Delsarte–Yudin bounds for 92 particles on the sphere S⁷ with the Riesz repulsion 1/r²

N = 92 classical particles lie on the unit sphere in ℝ⁸, and r is the chord between two. The energy E sums 1/r² over all 4186 pairs, and E₀ is its minimum.

Bounds are rounded outwards (lower ones down, upper ones up). Gaps come from the printed bounds, and shares of the gap are rounded so that they add up.

With t = x·y = 1 − r²/2, a pair has f(t) = 1/(2 − 2t). The zonal polynomials of S⁷ are P₁ = t, P₂ = (8t² − 1)/7, P₃ = (10t³ − 3t)/7, P₄ = (40t⁴ − 20t² + 1)/21, P₅ = (56t⁵ − 40t³ + 5t)/21, P₆ = (896t⁶ − 840t⁴ + 180t² − 5)/231, … By the addition theorem, each structure factor S_k = 1 + (1/46) Σ_pairs P_k(t) is a sum of squares. For h = Σ c_k P_k,
E = 4232 c₀ − 46 h(1) + Σ_pairs (f − h) + 46 Σ_(k≥1) c_k S_k,
so E₀ ≥ 4232 c₀ − 46 h(1) if h ≤ f and c₁, c₂, … ≥ 0.

Where should h touch f? The uniform moments are ⟨t^j⟩ = 0, 1/8, 0, 3/80, 0, 1/64, … If S₁ to S_m vanished, a particle's 91 partners would have Σ t^j = 92⟨t^j⟩ − 1 = −1, 21/2, −1, 49/20, −1, 7/16, … up to j = m. Rule m, the Gauss or Radau quadrature for these sums, puts w partners at each root t of a polynomial. As f's derivatives are nonnegative, its Hermite interpolant there is an h ≤ f. Each has c_k ≥ 0, and proves E₀ ≥ 46 Σ w f. The last column is the rule's own 1 + Σ w P_(m+1)(t), which no real configuration can make negative. All entries are calculated from the unrounded t and w.
m | polynomial | t (w) | f(t) | lower bound | S_(m+1)
1 | 91t + 1 | −0.011 (91) | 0.4946 | 2070 | −12
2 | (t + 1)(180t − 19) | −1 (9.59), 0.106 (81.41) | 0.2500, 0.5590 | 2203 | −12
3 | 166t² + 14t − 19 | −0.383 (41.34), 0.299 (49.66) | 0.3615, 0.7130 | 2316.2 | −2.2
4 | (t + 1)(190t² − 10t − 19) | −1 (1.52), −0.291 (47.62), 0.344 (41.85) | 0.2500, 0.3873, 0.7618 | 2332.57 | −1.1
5 | 120t³ + 70t² − 22t − 7 | −0.725 (6.06), −0.221 (46.97), 0.363 (37.97) | 0.2898, 0.4094, 0.7853 | 2336.85 | 2.1
At m = 6, the rule has a root outside (−1, 1). Rule 5 has S₇ = 2.3, S₈ = 0.047, S₉ = 0.39, S₁₀ = 1.4, S₁₁ = 1.2, and nothing negative up to k = 20, so by duality those degrees add nothing.

For an explicit h of degree 5, round the nodes to −0.7, −0.7, −0.2, −0.2, 0.4, 0.4 (doubled where h is tangent). Calculated unrounded and shown to 5 decimals, f's divided differences are
order 0: 0.29412, 0.29412, 0.41667, 0.41667, 0.83333, 0.83333
order 1: 0.17301, 0.2451, 0.34722, 0.69444, 1.38889
order 2: 0.14418, 0.20425, 0.5787, 1.15741
order 3: 0.12015, 0.34041, 0.96451
order 4: 0.20024, 0.56736
order 5: 0.33374
h = 0.29412 + 0.17301(t + 0.7) + 0.14418(t + 0.7)² + 0.12015(t + 0.7)²(t + 0.2) + 0.20024(t + 0.7)²(t + 0.2)² + 0.33374(t + 0.7)²(t + 0.2)²(t − 0.4)
= 0.49895 + 0.49073t + 0.49327t² + 0.60407t³ + 0.66748t⁴ + 0.33374t⁵
= 0.58564 + 0.71367 P₁ + 0.72363 P₂ + 0.58972 P₃ + 0.35043 P₄ + 0.12515 P₅.
Here f − h = (t + 0.7)²(t + 0.2)²(t − 0.4)² f⁽⁶⁾(ξ)/720 ≥ 0, h(1) = 3.08824 and E₀ ≥ 2336.3.

The best of 1000 numerical descents has, numerically, 46 kinds of site, with t from −1 to 0.512. Its verified energy gives 2336.85 ≤ E₀ ≤ 2340.41. Random positions average 2511.6, so the correlation energy (the amount that the upper bound saves) is 171.2. Relative to the correlation energy, the gap is 158% at degree 1, 80% at 2, 14% at 3, 4.6% at 4 and 2.1% at 5.

Of the remaining gap of 3.56, Σ (f − h) supplies 97.1% (all shares are uncertified, and from unrounded values). Here the trial's pairs are assigned to the relaxed optimum's nearest shell in t:
r | partners, relaxed | partners, trial | share of gap
1.128 | 38.0 | 40.3 | 56.0%
1.563 | 47.0 | 48.39 | 24.9%
1.858 | 6.06 | 2.3 | 16.2%
The S_k supply 2.9%. Forbidding P_k at degree 5 adds the last column to the relative gap. A 0 means zero within the solvers' tolerance.
k | c_k | relaxed S_k | trial S_k | share of gap | loss
1 | 0.706 | 0 | 0 | 0% | 540%
2 | 0.703 | 0 | 0.00015 | 0.1% | 156%
3 | 0.555 | 0 | 0 | 0% | 70%
4 | 0.316 | 0 | 0.0067 | 2.8% | 12%
5 | 0.104 | 0 | 0 | 0% | 2.5%

No slack term can exceed the gap, so a ground state has every r ≥ 0.4 (by interval bounds on the last f − h; the trial's least is 0.988) and S₁ ≤ 3.56/(46c₁) ≤ 0.11, or |Σx| ≤ 3.2.